Bazley's bounds for two particles in a two-dimensional trap, with van der Waals repulsion

Two particles in ℝ² have H = ½(p₁² + p₂² + r₁² + r₂²) + V in oscillator units, with V = 80/r⁶ at distance r. E is the lowest level with relative angular momentum 2 (as for bosons) and an unexcited centre of mass.

Bounds are rounded outwards (lower ones down, upper ones up). Gaps come from the printed numbers.

Write the state as f(r) times the free r² exp(−r²/4). On f, H = 4 + K + V, and means ⟨…⟩ have the weight r⁵ exp(−r²/2). Here Krᵏ = k rᵏ − k(k + 4) rᵏ⁻², so Kr² = −12 + 2r². ⟨Krᵏ⟩ = 0 gives ⟨r²⟩ = 6, ⟨r⁴⟩ = 48, ⟨r⁶⟩ = 480, ⟨r⁸⟩ = 5760 and ⟨r¹⁰⟩ = 80640.

K has eigenfunctions f₀ = 1 and f₁ = 1 − (1/6)r², at 0 and 2, and ⟨f₁²⟩ = ⟨1 − (1/3)r² + (1/36)r⁴⟩ = 1 − 2 + 4/3 = 1/3. If P projects on the first n, Schwarz's inequality gives Bazley's V ≥ P(PV⁻¹P)⁻¹P. K plus this smaller operator is an n × n matrix with all other levels untouched, so its levels are lower bounds. V⁻¹ = r⁶/80 needs
⟨f₀|r⁶|f₀⟩ = ⟨r⁶⟩ = 480
⟨f₀|r⁶|f₁⟩ = ⟨r⁶ − (1/6)r⁸⟩ = 480 − 960 = −480
⟨f₁|r⁶|f₁⟩ = ⟨r⁶ − (1/3)r⁸ + (1/36)r¹⁰⟩ = 480 − 1920 + 2240 = 800.
Normalized, V⁻¹ ≈ [[6.000, −10.39], [−10.39, 30.00]], which is inverted before rounding.
n = 1 gives the level 80/480 ≈ 0.167 < 2, so E − 4 ≥ 0.166.
For n = 2, inverting and adding K gives [[0.4167, 0.1443], [0.1443, 2.0833]], with lowest eigenvalue 1.25 − √(0.8333² + 0.1443²) ≈ 0.404 < 4, so E − 4 ≥ 0.404.

Against the weight's r⁵, ⟨r⁻⁶⟩ diverges, so first-order theory gives no upper bound. Here are the bounds on E − 4, with gaps relative to V's shift of this level, about 0.814.
n | lower | below the final upper bound
1 | 0.166 | 80%
2 | 0.404 | 50%
4 | 0.726 | 11%
8 | 0.8075 | 0.82%
16 | 0.8111 | 0.38%
32 | 0.81410 | 0.013%
Inner projections and Rayleigh–Ritz on 24 powers of r, odd ones included and the trial ones starting at r (0.22 s), give 0.8142020 ≤ E − 4 ≤ 0.8142074. Altogether 4.8142020 ≤ E ≤ 4.8142074.